A one-dimensional mixture of four Bose gases with contact repulsion

Spinless particles fill an infinite line, with ħ = 1, total density 1 and pair potentials λc δ(x − x′). We bound the ground-state energy per particle, E, at λ = 0.05, 0.2, 0.5 and 10.

Species | Density | Mass | c with A | c with B | c with C | c with D
A (boson) | 0.1 | 1 | 4 | 1 | 0 | 4
B (boson) | 0.1 | 5 | 1 | 2 | 1 | 2
C (boson) | 0.1 | 1.25 | 0 | 1 | 5 | 5
D (boson) | 0.7 | 5 | 4 | 2 | 5 | 4

Bounds on E and e(γ) are rounded outwards (lower ones down, upper ones up). Gaps come from the printed numbers.

A Lieb–Liniger gas of density n, inverse mass μ and coupling g has the energy density μn³e(γ)/2, with γ = g/(μn). Here e rises from γ at weak coupling to π²/3, and is enclosed from its integral equation, at the unrounded γ. The lowest state of any symmetry is bosonic, so this is a lower bound for any set of species that share μ and g. Split H into such pieces, where the μ's of those that hold a species add to at most its 1/mass, and the g's of those that hold a pair to at most its λc. The pieces' energies add to a lower bound.

λ | Piece | n | μ | g | γ | e(γ) ≥ | Energy
0.05 | ABD | 0.9 | 0.054 | 0.05 | 1.03 | 0.6531 | 0.01285
0.05 | BCD | 0.9 | 0.054 | 0.05 | 1.03 | 0.6531 | 0.01285
0.05 | AD | 0.8 | 0.0048 | 0.0051 | 1.33 | 0.7900 | 0.00097
0.05 | CD | 0.8 | 0.0864 | 0.0949 | 1.37 | 0.8093 | 0.01790
0.05 | A | 0.1 | 0.9412 | 0.1449 | 1.54 | 0.8782 | 0.00041
0.05 | C | 0.1 | 0.6596 | 0.1051 | 1.59 | 0.8997 | 0.00030
So E ≥ 0.0452. Unused coupling: AD 0.1449, CD 0.1051.
0.2 | ABD | 0.9 | 0.057 | 0.2 | 3.90 | 1.563 | 0.03247
0.2 | BCD | 0.9 | 0.055 | 0.2 | 4.04 | 1.592 | 0.03192
0.2 | CD | 0.8 | 0.088 | 0.4 | 5.68 | 1.874 | 0.04222
0.2 | A | 0.1 | 0.943 | 0.6 | 6.36 | 1.966 | 0.00093
0.2 | C | 0.1 | 0.657 | 0.4 | 6.09 | 1.930 | 0.00063
So E ≥ 0.1081. Unused coupling: AD 0.6, CD 0.4.
0.5 | ABD | 0.9 | 0.061 | 0.5 | 9.11 | 2.243 | 0.0499
0.5 | BCD | 0.9 | 0.065 | 0.5 | 8.55 | 2.196 | 0.0520
0.5 | AD | 0.8 | 0.0041 | 0.055 | 16.8 | 2.634 | 0.0028
0.5 | CD | 0.8 | 0.0695 | 0.945 | 17.0 | 2.641 | 0.0470
0.5 | A | 0.1 | 0.9349 | 1.445 | 15.5 | 2.589 | 0.0012
0.5 | C | 0.1 | 0.6655 | 1.055 | 15.9 | 2.603 | 0.0009
So E ≥ 0.153. Unused coupling: AD 1.445, CD 1.055.
10 | ABD | 0.9 | 0.1 | 10 | 111 | 3.174 | 0.1157
10 | BCD | 0.9 | 0.0973 | 10 | 114 | 3.177 | 0.1127
10 | A | 0.1 | 0.9 | 30 | 333 | 3.250 | 0.0015
10 | C | 0.1 | 0.7027 | 40 | 569 | 3.266 | 0.0011
10 | D | 0.7 | 0.0027 | 20 | 10600 | 3.288 | 0.0015
So E ≥ 0.232. Unused coupling: AD 30, CD 40.

From above, a group of species shares one Lieb–Liniger wavefunction, with μ averaged over its particles and g over its pairs. Groups that overlap are independent, and add the mean field λc n n′ for each two of their species. Separate domains divide the line; n is then the density inside one, and its energy is weighted by its share.

λ | Group | Domain (share) | n | μ | g | γ | e(γ) ≤ | Energy
0.05 | A | 1 (0.23) | 10/23 | 1 | 0.2 | 0.460 | 0.3412 | 0.00322
0.05 | B | 1 (0.23) | 10/23 | 0.2 | 0.1 | 1.15 | 0.7106 | 0.00134
0.05 | C | 1 (0.23) | 10/23 | 0.8 | 0.25 | 0.719 | 0.4932 | 0.00373
0.05 | D | 2 (0.77) | 10/11 | 0.2 | 0.2 | 1.10 | 0.6872 | 0.03976
Mean field adds 0.00435, so E ≤ 0.0524.
0.2 | A | 1 (0.24) | 5/12 | 1 | 0.8 | 1.92 | 1.0223 | 0.00887
0.2 | B | 1 (0.24) | 5/12 | 0.2 | 0.4 | 4.80 | 1.7351 | 0.00301
0.2 | C | 1 (0.24) | 5/12 | 0.8 | 1 | 3.00 | 1.3522 | 0.00939
0.2 | D | 2 (0.76) | 35/38 | 0.2 | 0.8 | 4.34 | 1.6524 | 0.09813
Mean field adds 0.01667, so E ≤ 0.1361.
0.5 | A | 1 (0.26) | 5/13 | 1 | 2 | 5.20 | 1.802 | 0.0133
0.5 | B | 1 (0.26) | 5/13 | 0.2 | 1 | 13.0 | 2.486 | 0.0037
0.5 | C | 1 (0.26) | 5/13 | 0.8 | 2.5 | 8.13 | 2.159 | 0.0128
0.5 | D | 2 (0.74) | 35/37 | 0.2 | 2 | 10.6 | 2.350 | 0.1472
Mean field adds 0.0385, so E ≤ 0.216.
10 | A | 1 (0.2) | 0.5 | 1 | 40 | 80.0 | 3.132 | 0.0392
10 | C | 1 (0.2) | 0.5 | 0.8 | 50 | 125 | 3.188 | 0.0319
10 | BD | 2 (0.8) | 1 | 0.2 | 565/16 | 177 | 3.217 | 0.2574
So E ≤ 0.329.

Method | λ = 0.05 | λ = 0.2 | λ = 0.5 | λ = 10
E ≥, pieces of one species (0.03 s per λ) | 0.0298 | 0.0667 | 0.090 | 0.114
E ≥, pieces of up to two species (0.1 s) | 0.0401 | 0.0935 | 0.129 | 0.170
E ≥, pieces of up to three species (0.1 s) | 0.0452 | 0.1081 | 0.153 | 0.232
E ≥, pieces of up to four species (0.1 s) | 0.0452 | 0.1081 | 0.153 | 0.232
E ≤, all independent | 0.0694 | 0.2248 | 0.486 | 8.015
E ≤, one group | 0.0661 | 0.1871 | 0.311 | 0.540
E ≤, all apart | 0.0657 | 0.1753 | 0.278 | 0.459
E ≤, best grouping | 0.0524 | 0.1361 | 0.216 | 0.329
best gap/upper bound | 14% | 21% | 29% | 29%